Two atoms in a one-dimensional trap with a point barrier

Atoms A and B of masses 2 and 1 move on a continuous line, each in a harmonic trap with ħ = ω = 1, at whose centre sits a fixed point barrier C. Pairs repel by gδ(x − x′), with g(AB) = 1, g(AC) = 1 and g(BC) = 5. E is the lowest level of even parity.

Bounds are rounded outwards (lower ones down, upper ones up). Gaps come from the printed numbers.

In mass-scaled coordinates this is a plane oscillator, where a pair of reduced mass μ makes a δ line of strength γ = g√μ: 1√(2/3) = 0.81650 for AB, 1√2 = 1.4142 for AC and 5√1 = 5.0000 for BC. Each ordering fills a wedge of angle φ, with cos²φ = (2/3) × 2/2² = 1/3 (54.736°) for BAC, cos²φ = (2/3) × 1/1² = 2/3 (35.264°) for ABC and φ = 90° for ACB. Free levels are 1, 3, 3, 3, 5, 5, 5, 5, …, and hard cores on all three pairs give 1 + 180°/90.000° in ACB, so 1 ≤ E ≤ 3.

In the free state with (0, 0) quanta along and across AB, √π V = 0.81650 + 1.4142 + 5.0000 ≈ 7.231, so first order estimates 1 + 7.231/√π = 5.080, beyond even the hard-core value.

Weinstein weakens each line by letting it act on only n Hermite modes. With G their free resolvent, each negative eigenvalue of 1/γ + G(ε) is a level lifted above ε. Take ε = 2.19 and the mode exp(−x²/2), which leaves 1.69 for the motion across. On one line G = Γ(−0.595)/2Γ(−0.095) = 0.1642. Between lines √π G = Σⱼ C(2j, j) 4⁻ʲ cos²ʲφ/(2j + 1 − ε):
AB and AC: −1/1.19 + (1/6)/0.81 + (1/24)/2.81 + (5/432)/4.81 + (35/10368)/6.81 + …, so the whole series gives G = −0.3479
AB and BC: −1/1.19 + (1/3)/0.81 + (1/6)/2.81 + (5/54)/4.81 + (35/648)/6.81 + …, so G = −0.1888
AC and BC: −1/1.19, so G = −0.4741.
On AB, AC and BC, 1/γ + G = [[1.2247 + 0.1642, −0.3479, −0.1888], [−0.3479, 0.7071 + 0.1642, −0.4741], [−0.1888, −0.4741, 0.2000 + 0.1642]], with eigenvalues −0.0053, 1.06 and 1.57. Of one free level under 2.19, none can stay, so E ≥ 2.19. At 2.24, [[1.433, −0.321, −0.154], [−0.321, 0.916, −0.455], [−0.154, −0.455, 0.408]] lifts zero of one, too few.

Rayleigh–Ritz with polynomials in each wedge's polar coordinates gives upper bounds. Gaps are relative to the shift from 1, about 1.44.
n | trial functions | lower | upper | gap | time
1 | 7 | 2.19 | 2.50 | 22% | 0.12 s
2 | 19 | 2.413 | 2.442 | 2.0% | 0.14 s
4 | 61 | 2.4348 | 2.4398 | 0.35% | 0.18 s
8 | 127 | 2.4384 | 2.4398 | 0.097% | 0.29 s
16 | 271 | 2.43934 | 2.43972 | 0.026% | 0.56 s
32 | 433 | 2.43960 | 2.43972 | 0.0083% | 1.4 s
So 2.43960 ≤ E ≤ 2.43972. Eight modes give 2.282 without AB (whose trial ⟨V⟩ is 0.084), 1.941 without AC (whose trial ⟨V⟩ is 0.276) and 1.772 without BC (whose trial ⟨V⟩ is 0.137).

The same methods enclose the other low levels of this symmetry.
level | free | bounds (lower at n = 8) | all cores hard
second | 3 | [3.266568, 3.266631] | 1 + 180°/54.736° ≈ 4.289 in BAC
third | 3 | [4.28832, 4.28852] | 3 + 180°/90.000° ≈ 5.000 in ACB
fourth | 3 | [4.3245, 4.3279] | 1 + 360°/90.000° ≈ 5.000 in ACB
fifth | 5 | [5.098291, 5.098292] | 1 + 180°/35.264° ≈ 6.104 in ABC
sixth | 5 | [5.24227, 5.24241] | 3 + 180°/54.736° ≈ 6.289 in BAC

Scaling all couplings:
g(AB), g(AC), g(BC) | lower at n = 16 | upper
0.1, 0.1, 0.5 | 1.347764 | 1.347777
0.5, 0.5, 2.5 | 2.06729 | 2.06754
2, 2, 10 | 2.72071 | 2.72105
10, 10, 50 | 2.94837 | 2.94855